He₂³⁺ at a bond length of 0.6 in a magnetic field of 10, m = −1: a lower bound from the local energy, built term by term

An electron moves around two fixed nuclei on the z axis: A, of charge 2, at z = −0.3, and B, of charge 2, at z = 0.3. Its distances are a from A, b from B and ρ from the axis. A magnetic field of strength 10 is parallel to z. In the symmetric gauge, and with spin left out, it adds 10²/8 times the squared distance from the axis, and 10/2 times the angular momentum about it. E is the lowest level with angular momentum −1 about the z axis. In atomic units, without the constant Coulomb energy between A and B,
  H = −∇²/2 + V, with V = −2/a − 2/b − 5 + 25ρ²/2.
A large variational calculation gives E ≈ −0.49808 (computed), and the continuum for this symmetry starts at 5. The task is to prove a lower bound without a basis set.

Use the prolate spheroidal coordinates λ = 5(a + b)/3 and μ = 5(a − b)/3, and let p = λ² − μ², so that λ ≥ 1, −1 ≤ μ ≤ 1 and V = 9(1 − μ²)(λ² − 1)/8 − 5 − 40λ/(3p). The lowest state is unique and has no nodes beyond those that its symmetry forces, so it is χ times a function of λ and μ that is even in μ, where χ = x − iy. As ∇²χ = 0, ∇²(χf) = χΔf, where Δf = ∇²f + 2∇χ·∇f/χ. Then
  |∇λ|² = 100(λ² − 1)/(9p), |∇μ|² = 100(1 − μ²)/(9p), ∇λ·∇μ = 0, Δλ = 400λ/(9p), Δμ = −400μ/(9p).

The local energy of φ = χ exp(−S) is
  W = Hφ/φ = V + ΔS/2 − |∇S|²/2.
For any state ψ of this form, integration by parts gives ⟨ψ|H − W|ψ⟩ = ∫|∇ψ − ψ∇φ/φ|²/2 ≥ 0, so E ≥ inf W (Barta's inequality). Here S must be finite inside the region. It may have cusps, but no kink across a surface, which would add a delta function to W. W is concave in the coefficients of S, so optimizing them is a convex problem with one constraint for each configuration, and only a few constraints are active. Adding a multiple of f to S changes W at the rate Δf/2 − ∇S·∇f. It can raise the best bound by at most its coefficient times the sum of these rates, weighted by the active constraints' Lagrange multipliers. Limits are for ε → 0⁺. Where W diverges, the constraint is that its leading coefficient is not negative, and the rates are those of that coefficient. The rates use the printed coefficients. Multipliers and optimized values are only computed. The multipliers add up to 1, apart from those where W diverges, and negligible ones are left out. “Proved” means that W ≥ the bound, with its denominators cleared, was verified rigorously for all configurations by Bernstein subdivision. Proved bounds are rounded down, and the gaps and their percentages come from the bounds and E as printed.

Start with S = αλ, for which
  W = −50α²(λ² − 1)/(9p) + 9(1 − μ²)(λ² − 1)/8 − 5 + 40(5α − 3)λ/(9p).
With α = 0.6, E ≥ −7 is proved, which leaves a gap of 6.5 to the computed E.
At the optimum, the active constraints are:
  (1) λ = 3, μ = 1 (on the axis, 0.60 from B): W = −50α²/9 + 25α/3 − 10, multiplier 0.8
  (2) λ = 1/ε + 1, μ = 1 (far away, on the axis, on the side of B): W → −50α²/9 − 5, multiplier 0.2

Each new term comes from a scan of simple ones, with constants sized from the variational wave function. Every candidate in turn is added, with all the coefficients roughly optimized, and one is picked by how much of the gap it closes, with a penalty for a long Δf. The other candidates shown are sampled afterwards, favouring those that gain, but leaving out any that beat it or nearly tie. Pairs of the candidates shown are tried too, though some may be skipped. A pair is kept only if it looks clearly better than those tried that include the term picked and have no tiny coefficient. The search also tries dropping a term that it added earlier, or changing any constant in it. These tries are reported only when they are adopted.

Round 1. About 55 candidates are tried for a term βf, including these:
  f = ln(1 + μ²), Δf = (200(1 − 5μ²)/(1 + μ²) + 400(μ⁴ − μ²)/(1 + μ²)²)/(9p).
  f = μ², Δf = 200(1 − 5μ²)/(9p).
  f = (1 − μ²)(λ² − 1), Δf = 800/9.
  f = 1/λ, Δf = −200(1/λ³ + 1/λ)/(9p).
  f = (1 − μ²)(λ² − 1)/(10 + λ)², Δf = (800(λ² − μ²)/(10 + λ)² + 1600(λ − λ³ − λμ² + λ³μ²)/(10 + λ)³ + 600(1 − 2λ² − μ² + λ⁴ + 2λ²μ² − λ⁴μ²)/(10 + λ)⁴)/(9p).
  f = ln(10 + λ), Δf = (400λ/(10 + λ) − 100(λ² − 1)/(10 + λ)²)/(9p).
With all the coefficients optimized again:
  f | rates at (1), (2) | weighted sum | best β | bound
  ln(1 + μ²) | −2.8, 0 | −2.2 | −0.097 | −6.8
  μ² | −5.6, 0 | −4.5 | −0.073 | −6.8
  (1 − μ²)(λ² − 1) | 44, 44 | 44 | 0.15 | −1.0
  1/λ | 0.23, 0 | 0.18 | no gain (meaning under about 1% of what is left to gain)
  (1 − μ²)(λ² − 1)/(10 + λ)² | 0.26, 0 | 0.21 | no gain
  ln(10 + λ) | 0.095, 0 | 0.076 | no gain
Keep (1 − μ²)(λ² − 1), so that S = αλ + β(1 − μ²)(λ² − 1).
With β = 0.15 and α = 0.6, E ≥ −1.02 is proved, which leaves a gap of 0.52.
At the optimum, the active constraints are:
  (1) λ = 2.17, μ = 0.25 (0.58 from B): multiplier 1
  (2) λ = 1 + ε, μ = 1 (at B): εW → 100α/9 − 20/3, multiplier 0.024

Round 2. About 55 candidates are tried for a term γf, including these:
  f = ln(20 + λ²), Δf = (200(5λ² − 1)/(20 + λ²) + 400(λ² − λ⁴)/(20 + λ²)²)/(9p).
  f = (1 − μ²)(λ² − 1)/(2 + λ), Δf = (800(λ² − μ²)/(2 + λ) + 800(λ − λ³ − λμ² + λ³μ²)/(2 + λ)² + 200(1 − 2λ² − μ² + λ⁴ + 2λ²μ² − λ⁴μ²)/(2 + λ)³)/(9p).
  f = (1 − μ²)(λ² − 1)/λ, Δf = 200(1/λ³ + 2/λ − μ²/λ³ + λ − 6μ²/λ + 3λμ²)/(9p).
  f = (1 − μ²)(λ² − 1)/(10 + λ)².
  f = ln(λ² + μ²), Δf = 200(2 + 3λ² + 3μ²)/(9(λ² + μ²)²).
With all the coefficients optimized again:
  f | rates at (1), (2) | weighted sum | best γ | bound
  ln(20 + λ²) | 0.16, 1.1 | 0.19 | 0.51 | −0.92
  (1 − μ²)(λ² − 1)/(2 + λ) | −1.7, 0 | −1.7 | −0.21 | −0.75
  (1 − μ²)(λ² − 1)/λ | −4.6, 0 | −4.6 | −0.064 | −0.82
  (1 − μ²)(λ² − 1)/(10 + λ)² | −0.037, 0 | −0.037 | −10 | −0.72
  ln(λ² + μ²) | −1.7, 0 | −1.7 | −0.070 | −0.91
Keep (1 − μ²)(λ² − 1)/(10 + λ)², so that S = αλ + β(1 − μ²)(λ² − 1) + γ(1 − μ²)(λ² − 1)/(10 + λ)².
With γ = −10, β = 0.209 and α = 0.62, E ≥ −0.72 is proved, which leaves a gap of 0.22.
At the optimum, the active constraints are:
  (1) λ = 1.97, μ = 0.79 (0.35 from B): multiplier 0.56
  (2) λ = 2.77, μ = 0 (in the midplane): multiplier 0.44
Constraint (2) lies on μ = 0, where
  W = 40(5α − 3)/(9λ) + 9(λ² − 1)/8 + 400β/9 − 5 + 400γ/(9(10 + λ)²) − 800γ(λ² − 1)/(9λ(10 + λ)³) + 100γ(λ² − 1)²/(3λ²(10 + λ)⁴) − 50(α + 2βλ + 2γλ/(10 + λ)² − 2γ(λ² − 1)/(10 + λ)³)²(λ² − 1)/(9λ²).

Round 3. About 45 candidates are tried for a term δf, including these:
  f = μ²/λ², Δf = 200(1/λ² − 3μ²/λ⁴ − 6μ²/λ²)/(9p).
  f = ln(20 + λ²).
  f = (1 − μ²)(λ² − 1)/(1 + λ)², Δf = 200(3 − λ − 7μ² + 5λμ²)/(9(1 + λ)(λ² − μ²)).
  f = ln(20 + λ² − μ²), Δf = (400(λ² − μ² − λ⁴ + μ⁴)/(20 + λ² − μ²)² − 200(2 − 5λ² − 5μ²)/(20 + λ² − μ²))/(9p).
  f = ln(2 + λ²), Δf = (200(5λ² − 1)/(2 + λ²) + 400(λ² − λ⁴)/(2 + λ²)²)/(9p).
With all the coefficients optimized again:
  f | rates at (1), (2) | weighted sum | best δ | bound
  μ²/λ² | −1.2, 0.19 | −0.59 | −0.035 | −0.707
  ln(20 + λ²) | 1.1, −1.1 | 0.13 | 0.72 | −0.648
  (1 − μ²)(λ² − 1)/(1 + λ)² | 2.1, −2.0 | 0.30 | 0.028 | −0.711
  ln(20 + λ² − μ²) | 1.4, −1.2 | 0.26 | 0.68 | −0.587
  ln(2 + λ²) | 2.95, −4.30 | −0.24 | −0.31 | −0.636
Keep ln(20 + λ² − μ²), so that S = αλ + β(1 − μ²)(λ² − 1) + γ(1 − μ²)(λ² − 1)/(10 + λ)² + δ ln(20 + λ² − μ²).
With δ = 0.7, γ = −11, β = 0.206 and α = 0.5184, E ≥ −0.588 is proved, which leaves a gap of 0.090.
At the optimum, the active constraints are:
  (1) λ = 2.29, μ = 0.61 (0.50 from B): multiplier 0.8
  (2) λ = 3.4, μ = 0 (in the midplane): multiplier 0.14
  (3) λ = 1, μ = 0 (between A and B, in the midplane): W = 200α/9 + 400β/9 + 400γ/1089 + 100δ/63 − 55/3, multiplier 0.06

Round 4. About 45 candidates are tried for a term ηf, including these:
  f = ln(2 + μ) + ln(2 − μ), Δf = (−400μ/(2 + μ) − 100(1 − μ²)/(2 + μ)² + 400μ/(2 − μ) − 100(1 − μ²)/(2 − μ)²)/(9p).
  f = ln(λ² + μ²).
  f = ln(1.3 + μ) + ln(1.3 − μ), Δf = (−400μ/(1.3 + μ) − 100(1 − μ²)/(1.3 + μ)² + 400μ/(1.3 − μ) − 100(1 − μ²)/(1.3 − μ)²)/(9p).
  f = ln(2 + λ²).
With all the coefficients optimized again:
  f | rates at (1), (2), (3) | weighted sum | best η | bound
  ln(2 + μ) + ln(2 − μ) | 0.11, −0.24, −2.8 | −0.11 | −0.081 | −0.579
  ln(λ² + μ²) | −1.5, −7.4, 56 | 1.1 | 0.047 | −0.565
  ln(1.3 + μ) + ln(1.3 − μ) | −0.084, −0.57, −6.6 | −0.54 | −0.018 | −0.578
  ln(2 + λ²) | −0.49, −6.2, 15 | −0.36 | −0.18 | −0.553
Keep ln(2 + λ²), so that S = αλ + β(1 − μ²)(λ² − 1) + γ(1 − μ²)(λ² − 1)/(10 + λ)² + δ ln(20 + λ² − μ²) + η ln(2 + λ²).
With η = −0.18, δ = 0.63, γ = −9.9, β = 0.1962 and α = 0.659, E ≥ −0.555 is proved, which leaves a gap of 0.057.
At the optimum, the active constraints are:
  (1) λ = 2.69, μ = 0.61 (0.62 from B): multiplier 0.53
  (2) λ = 1.6, μ = 0.5 (0.33 from B): multiplier 0.34
  (3) λ = 3.4, μ = 0 (in the midplane): multiplier 0.11
  (4) λ = 4.5, μ = 1 (on the axis, 1.1 from B): multiplier 0.02
Constraint (4) lies on μ = 1, where
  W = 400β/9 − 5 + 400γ/(9(10 + λ)²) + 100δ/(9(19 + λ²)) + 400δ/(9(19 + λ²)(λ² − 1)) + 400δλ²/(9(19 + λ²)(λ² − 1)) − 200δλ²/(9(19 + λ²)²) + 100η/(9(2 + λ²)) + 400ηλ²/(9(2 + λ²)(λ² − 1)) − 200ηλ²/(9(2 + λ²)²) + 40(5α − 3)λ/(9(λ² − 1)) − 50(α + 2δλ/(19 + λ²) + 2ηλ/(2 + λ²))²/9.

Round 5. About 40 candidates are tried for a term ζf, including these:
  f = μ⁶, Δf = 200(5μ⁴ − 9μ⁶)/(3p).
  f = ln(0.3 + μ²), Δf = (200(1 − 5μ²)/(0.3 + μ²) + 400(μ⁴ − μ²)/(0.3 + μ²)²)/(9p).
  f = λμ², Δf = 200(λ − 3λμ²)/(9p).
  f = μ⁴, Δf = 400(3μ² − 7μ⁴)/(9p).
One more from the sample is left out, because its weighted sum of rates is unreliable.
With all the coefficients optimized again:
  f | rates at (1), (2), (3), (4) | weighted sum | best ζ | bound
  μ⁶ | 1.7, 2.6, 0, −6.9 | 1.6 | 0.0061 | −0.546
  ln(0.3 + μ²) | −1.8, −6.7, 3.2, −1.8 | −2.9 | −0.0019 | −0.550
  λμ² | −1.4, 1.4, 3.3, −13 | −0.16 | no gain
  μ⁴ | 1.4, 3.4, 0, −4.6 | 1.8 | 0.0092 | −0.543
Keep μ⁴, so that S = αλ + β(1 − μ²)(λ² − 1) + γ(1 − μ²)(λ² − 1)/(10 + λ)² + δ ln(20 + λ² − μ²) + η ln(2 + λ²) + ζμ⁴.
With ζ = 0.009, η = −0.18, δ = 0.61, γ = −9.1, β = 0.1931 and α = 0.6556, E ≥ −0.545 is proved, which leaves a gap of 0.047.

In all, S = 0.6556λ + 0.1931(1 − μ²)(λ² − 1) − 9.1(1 − μ²)(λ² − 1)/(10 + λ)² + 0.61 ln(20 + λ² − μ²) − 0.18 ln(2 + λ²) + 0.009μ⁴
gives E ≥ −0.545. The gap is 0.72% of the first one, and 0.85% of the binding energy. Optimized, all the terms give −0.543, and leaving out one that was added earlier would give:
  without (1 − μ²)(λ² − 1): −5.0
  without (1 − μ²)(λ² − 1)/(10 + λ)²: −0.77
  without ln(20 + λ² − μ²): −0.635
  without ln(2 + λ²): −0.575